Ternary alloy on the pyrochlore lattice: how to share the energy among clusters

The infinite pyrochlore lattice has sites (0,0,0), (1,1,0), (1,0,1), (0,1,1), repeated with periods (2,2,0), (2,0,2) and (0,2,2), with metric R² = x² + y² + z². Each site holds an atom X, Y or Z. An X or Y has the energy −μ, and a pair of them has V, labelled by its symmetry class and species. Z has no energy.

class | R² | example | pairs per site
1 | 2 | (0,0,0) to (1,1,0) | 3
2 | 6 | (0,0,0) to (2,−1,1) | 6

Bound the ground-state energy per site, E₀, for (V₁_XX, V₁_YY, V₁_XY, V₂_XX, V₂_YY, V₂_XY, μ_X, μ_Y) = (6, 5, 1, 2, 1, 1, 21, 27), (12, 13, 5, 2, 6, −3, 5, 18) and (8, 6, −7, 6, 5, 3, 35, 6).

With θ and P the fractions of sites and of ordered pairs that hold those species, the energy per site is E = 3V₁_XX P₁_XX + 3V₁_YY P₁_YY + 6V₁_XY P₁_XY + 6V₂_XX P₂_XX + 6V₂_YY P₂_YY + 12V₂_XY P₂_XY − μ_X θ_X − μ_Y θ_Y. If a cluster's energy ε averages to E over its symmetry images, then E₀ ≥ min ε. Equal shares divide each coefficient by the number of such terms in the cluster. Optimized shares, from a linear program, move weight between terms that are congruent under the lattice's symmetries. Consistent marginals also allow differences of congruent products that are not in H, which average to zero too. Every bound is checked exactly on all states. The clusters need not be nested, and a site's letter also stands for its value.

sites | cluster | terms in θ_X, θ_Y, P₁_XX, P₁_YY, P₁_XY, P₂_XX, P₂_YY, P₂_XY | states up to symmetry
4 | a (−1,−1,0), b (2,2,0), c (1,0,1), d (0,1,1) | 4, 4, 1, 1, 2, 4, 4, 8 | 36
6 | a (1,1,0), b (2,2,0), c (1,0,1), d (3,2,1), e (2,0,2), f (3,1,2) | 6, 6, 6, 6, 12, 6, 6, 12 | 92
7 | a (2,1,−1), b (1,2,−1), c (0,0,0), d (1,1,0), e (2,2,0), f (1,0,1), g (0,1,1) | 7, 7, 12, 12, 24, 6, 6, 12 | 276
8 | a (−1,−1,0), b (0,0,0), c (1,1,0), d (2,2,0), e (2,−1,1), f (1,0,1), g (0,1,1), k (−1,2,1) | 8, 8, 10, 10, 20, 8, 8, 16 | 1035

The 4-site cluster can be checked by hand. The table below lists its states up to symmetry, with their sums of the terms in θ_X, θ_Y, P₁_XX, P₁_YY, P₁_XY, P₂_XX, P₂_YY, P₂_XY, and their energies.
For (6, 5, 1, 2, 1, 1, 21, 27), equal shares for (θ_X, θ_Y, P₁_XX, P₁_YY, P₁_XY, P₂_XX, P₂_YY, P₂_XY) are (−21/4, −27/4, 18, 15, 3, 3, 3/2, 3/2), which gives ε₁ ≥ −69/4. Adding −(9/4)(cˣ + dˣ) + (9/4)(aˣ + bˣ) − 3(cʸ + dʸ) + 3(aʸ + bʸ) − (3/4)(aˣcʸ + aˣdʸ + bˣcʸ + bˣdʸ) + (3/4)(aʸcˣ + aʸdˣ + bʸcˣ + bʸdˣ) (aˣ is 1 if a holds X, and otherwise 0), which averages to 0, gives ε₁′ ≥ −57/4.
For (12, 13, 5, 2, 6, −3, 5, 18), equal shares are (−5/4, −9/2, 36, 39, 15, 3, 9, −9/2), which gives ε₂ ≥ −77/4. Adding −9(cˣ + dˣ) + 9(aˣ + bˣ) − (23/4)(cʸ + dʸ) + (23/4)(aʸ + bʸ) − (13/4)(aˣcʸ + aˣdʸ + bˣcʸ + bˣdʸ) + (13/4)(aʸcˣ + aʸdˣ + bʸcˣ + bʸdˣ), which averages to 0, gives ε₂′ ≥ −41/4.
For (8, 6, −7, 6, 5, 3, 35, 6), equal shares are (−35/4, −3/2, 24, 18, −21, 9, 15/2, 9/2), which gives ε₃ ≥ −125/4. Adding (13/8)(cˣ + dˣ) − (13/8)(aˣ + bˣ) + (71/8)(cʸ + dʸ) − (71/8)(aʸ + bʸ), which averages to 0, gives ε₃′ ≥ −83/4.

abcd | sums of its terms | 4ε₁ | 4ε₁′ | 4ε₂ | 4ε₂′ | 4ε₃ | 8ε₃′
ZZZZ | 0, 0, 0, 0, 0, 0, 0, 0 | 0 | 0 | 0 | 0 | 0 | 0
ZZZX | 1, 0, 0, 0, 0, 0, 0, 0 | −21 | −30 | −5 | −41 | −35 | −57
ZZZY | 0, 1, 0, 0, 0, 0, 0, 0 | −27 | −39 | −18 | −41 | −6 | 59
ZZXX | 2, 0, 1, 0, 0, 0, 0, 0 | 30 | 12 | 134 | 62 | 26 | 78
ZZXY | 1, 1, 0, 0, 1, 0, 0, 0 | −36 | −57 | 37 | −22 | −125 | −166
ZZYY | 0, 2, 0, 1, 0, 0, 0, 0 | 6 | −18 | 120 | 74 | 60 | 262
ZXZZ | 1, 0, 0, 0, 0, 0, 0, 0 | −21 | −12 | −5 | 31 | −35 | −83
ZXZX | 2, 0, 0, 0, 0, 1, 0, 0 | −30 | −30 | 2 | 2 | −34 | −68
ZXZY | 1, 1, 0, 0, 0, 0, 0, 1 | −42 | −48 | −41 | −41 | −23 | 12
ZXXX | 3, 0, 1, 0, 0, 2, 0, 0 | 33 | 24 | 153 | 117 | 63 | 139
ZXXY | 2, 1, 0, 0, 1, 1, 0, 1 | −39 | −54 | 26 | −10 | −106 | −141
ZXYY | 1, 2, 0, 1, 0, 0, 0, 2 | −3 | −24 | 79 | 43 | 61 | 251
ZYZZ | 0, 1, 0, 0, 0, 0, 0, 0 | −27 | −15 | −18 | 5 | −6 | −83
ZYZX | 1, 1, 0, 0, 0, 0, 0, 1 | −42 | −36 | −41 | −41 | −23 | −104
ZYZY | 0, 2, 0, 0, 0, 0, 1, 0 | −48 | −48 | 0 | 0 | 18 | 36
ZYXX | 2, 1, 1, 0, 0, 0, 0, 2 | 15 | 15 | 80 | 57 | 56 | 67
ZYXY | 1, 2, 0, 0, 1, 0, 1, 1 | −51 | −57 | 37 | 14 | −83 | −153
ZYYY | 0, 3, 0, 1, 0, 0, 2, 0 | −9 | −21 | 174 | 151 | 114 | 299
XXZZ | 2, 0, 0, 0, 0, 0, 0, 0 | −42 | −24 | −10 | 62 | −70 | −166
XXZX | 3, 0, 0, 0, 0, 2, 0, 0 | −39 | −30 | 9 | 45 | −33 | −79
XXZY | 2, 1, 0, 0, 0, 0, 0, 2 | −57 | −57 | −64 | −41 | −40 | −35
XXXX | 4, 0, 1, 0, 0, 4, 0, 0 | 36 | 36 | 172 | 172 | 100 | 200
XXXY | 3, 1, 0, 0, 1, 2, 0, 2 | −42 | −51 | 15 | 2 | −87 | −116
XXYY | 2, 2, 0, 1, 0, 0, 0, 4 | −12 | −30 | 38 | 12 | 62 | 240
XYZZ | 1, 1, 0, 0, 0, 0, 0, 0 | −48 | −27 | −23 | 36 | −41 | −166
XYZX | 2, 1, 0, 0, 0, 1, 0, 1 | −51 | −36 | −34 | 2 | −22 | −115
XYZY | 1, 2, 0, 0, 0, 0, 1, 1 | −63 | −57 | −23 | 0 | 1 | −11
XYXX | 3, 1, 1, 0, 0, 2, 0, 2 | 18 | 27 | 99 | 112 | 93 | 128
XYXY | 2, 2, 0, 0, 1, 1, 1, 2 | −54 | −54 | 26 | 26 | −64 | −128
XYYY | 1, 3, 0, 1, 0, 0, 2, 2 | −18 | −27 | 133 | 120 | 115 | 288
YYZZ | 0, 2, 0, 0, 0, 0, 0, 0 | −54 | −30 | −36 | 10 | −12 | −166
YYZX | 1, 2, 0, 0, 0, 0, 0, 2 | −63 | −42 | −77 | −41 | −11 | −151
YYZY | 0, 3, 0, 0, 0, 0, 2, 0 | −69 | −57 | 18 | 41 | 42 | 13
YYXX | 2, 2, 1, 0, 0, 0, 0, 4 | 0 | 18 | 26 | 52 | 86 | 56
YYXY | 1, 3, 0, 0, 1, 0, 2, 2 | −66 | −57 | 37 | 50 | −41 | −140
YYYY | 0, 4, 0, 1, 0, 0, 4, 0 | −24 | −24 | 228 | 228 | 168 | 336

For (6, 5, 1, 2, 1, 1, 21, 27), take species X at (1,1,0); species Z at (0,0,0); otherwise species Y, with periods (2,2,0), (2,0,2), (0,2,2) (4-site cell). Its moments (θ_X, θ_Y, P₁_XX, P₁_YY, P₁_XY, P₂_XX, P₂_YY, P₂_XY) are (1/4, 1/2, 0, 1/6, 1/6, 0, 1/6, 1/6), so E₀ ≤ −49/4. The table gives a lowest state of each cluster under equal shares, and its lower bounds. Gaps, in brackets, are relative to the ordering energy (a uniformly random configuration’s energy minus this one’s), −25/3 + 49/4 = 47/12. Consistent marginals gain nothing over optimized shares on these clusters. An entry “same” repeats the bound to its left.

sites | lowest state | equal | optimized
4 | YYZY | −69/4 (128%) | −57/4 (51%)
6 | ZYYXXY | −27/2 (32%) | same
7 | ZYYXYYZ | −181/14 (17%) | −49/4
8 | XYXYYZZY | −297/20 (66%) | −49/4

So E₀ = −49/4. On 4 sites equal shares pick YYZY, which, averaged over the cluster's symmetries, gives ⟨aʸ⟩ = 1 but ⟨cʸ⟩ = 1/2, although these are congruent.

For (12, 13, 5, 2, 6, −3, 5, 18), take species Y at (1,1,0); species X at (1,0,1); otherwise species Z, with periods (2,2,0), (2,0,2), (0,2,2) (4-site cell). Its moments are (1/4, 1/4, 0, 0, 1/12, 0, 0, 1/12), so E₀ ≤ −25/4. Gaps, in brackets, are relative to the ordering energy, 16/3 + 25/4 = 139/12.

sites | lowest state | equal | optimized | marginals
4 | YYZX | −77/4 (112%) | −41/4 (35%) | same
6 | ZXXZZY | −26/3 (21%) | same | same
7 | ZXYZYXZ | −141/14 (33%) | −149/22 (4.5%) | same
8 | YZZYYXXY | −253/20 (55%) | −241/34 (7.2%) | −217/32 (4.6%)

So −149/22 ≤ E₀ ≤ −25/4.

For (8, 6, −7, 6, 5, 3, 35, 6), take species Y at (0,0,0); species X at (1,1,0), (1,0,1), (1,3,2); otherwise species Z, with periods (2,0,2), (2,0,−2), (0,4,0) (8-site cell). Its moments are (3/8, 1/8, 1/12, 0, 1/12, 1/12, 0, 1/24), so E₀ ≤ −87/8. Gaps, in brackets, are relative to the ordering energy, −7/3 + 87/8 = 205/24. Consistent marginals gain nothing over optimized shares on these clusters.

sites | lowest state | equal | optimized
4 | ZZXY | −125/4 (239%) | −83/4 (116%)
6 | ZXYYXZ | −44/3 (44%) | same
7 | ZZXXZYY | −213/14 (51%) | −64/5 (23%)
8 | XZZXXZZX | −35/2 (78%) | −64/5 (23%)

So −64/5 ≤ E₀ ≤ −87/8.

The linear programs for the two largest clusters took 0.1 s on 7 sites and 0.3 s on 8 sites.